Is BrBO linear or bent?

Let ρ be the departure of the Br–B–O angle of BrBO from 180°, in radians, and model the bend as motion in a whole plane with radius ρ. In cm⁻¹,

H = −3.58∇² + V, V = 9854ρ² + 382ρ⁴.

V was fitted to CCSD(T)/def2-TZVPP energies along a relaxed scan to ρ = 0.8 (rms error 1 cm⁻¹), and K = 3.58 comes from the mass-weighted length of that path's inner part; the rounded numbers define H. Its levels E(n, ℓ) have n radial nodes and angular momentum ℓ. Bound γ = 1 − 4[E(0,1) − E(0,0)]/[E(1,0) − E(0,0)], which is −1 for a harmonic linear molecule and +1 for a rigidly bent one. All claims are about this model, not about experiment.

Bounds, including derived ones, are rounded outwards (lower ones down, upper ones up). Slacks come from the printed numbers.

V is lowest at 180°, with harmonic quantum 2√(3.58·9854) = 375.6. Put t = ρ². The uncertainty relation in sector ℓ is ⟨−∇²⟩⟨t⟩ ≥ (ℓ + 1)², so a line under V(t) gives a bound. V exceeds its tangent at t = b by 382(t − b)². For ℓ = 0, b = 0.02 gives −0.153 + 2√(3.58·9869.28), so E(0,0) ≥ 375.78. For ℓ = 1, b = 0.04 gives −0.611 + 4√(3.58·9884.56), so E(0,1) ≥ 751.84. For ℓ = 2, b = 0.06 gives −1.375 + 6√(3.58·9899.84), so E(0,2) ≥ 1128.17.

From above, the radial function ρ^p exp(−kt) has ⟨tʲ⟩ = (p + 1)…(p + j)/(2k)ʲ and kinetic energy 2Kk(1 + ℓ²/p), or 2Kk at ℓ = 0. For ℓ = 0, p = 0 and k = 26.3 give kinetic energy 188.30800 and ⟨V⟩ = 187.33840 + 0.27614, so E(0,0) ≤ 375.9226. For ℓ = 1, p = 1 and k = 26.3 give kinetic energy 376.61600 and ⟨V⟩ = 374.67681 + 0.82841, so E(0,1) ≤ 752.1213. For ℓ = 2, p = 2 and k = 26.3 give kinetic energy 564.92400 and ⟨V⟩ = 562.01521 + 1.65681, so E(0,2) ≤ 1128.5961.

Barta's bound, the least local energy Hψ/ψ of a nodeless radial function, can follow the shape of V. The function exp(−26.68314t)(1 + 1.2t)^0.36 has local energy

(375.916 + 902.814t + 508.321t² + 424.757t³ + 550.08t⁴)/(1 + 1.2t)²,

which dips to 375.91632 at t = 0 and 375.91643 at t = 0.036. The table gives its minimum, checked by Sturm's theorem, and each bound's slack, which is its distance to the opposite bound in the last row of the final table, relative to the zero-point energy 375.9.

ℓ | Barta's function | bound | slack | slack of the tangent | slack from above
0 | exp(−26.68314t)(1 + 1.2t)^0.36 | 375.9163 | 0.0016% | 0.038% | 9.3×10⁻⁵%
1 | ρ exp(−26.92524t)(1 + 0.791t)^0.84 | 752.109 | 0.0032% | 0.075% | 8.0×10⁻⁵%
2 | ρ² exp(−27.2335t)(1 + 0.535t)^1.8 | 1128.577 | 0.0050% | 0.11% | 0.00013%

E(1,0) has a node, so Barta's bound does not reach it. Write V = −3.594238 + 9928.108ρ² + 382(ρ² − 0.097)², and replace the square of R = ρ² − 0.097 by RPR ≤ R², where P projects on N states of the oscillator in front, as Bazley and Fox do. That lowers every level and leaves a finite matrix. With Ritz values from above, in N + 1 states:

N | E(0,0) | E(0,1) | E(0,2) | E(1,0) | γ | time
1 | [375.78, 375.93] | [751.84, 752.13] | [1128.18, 1128.60] | [1127.7, 1128.9] | [−1.0025, −0.9965] | 10 ms
2 | [375.92225, 375.92226] | [752.12100, 752.12101] | [1128.5956, 1128.5957] | [1128.32, 1128.88] | [−1.0000, −0.9985] | 10 ms
3 | [375.92225, 375.92226] | [752.12100, 752.12101] | [1128.5956, 1128.5957] | [1128.8718, 1128.8719] | [−0.998534, −0.998533] | 10 ms

So in this model BrBO is close to the linear limit. E(1,0) − E(0,2), which is zero for an oscillator, lies in [0.27610, 0.27630]; first order in 382ρ⁴ gives 2·382·3.58/9854 = 0.278.

Gaps and ratios use the printed bounds unless stated. Intermediate decimals and uncertified values are each rounded from full precision. The verdict uses the row N = 3.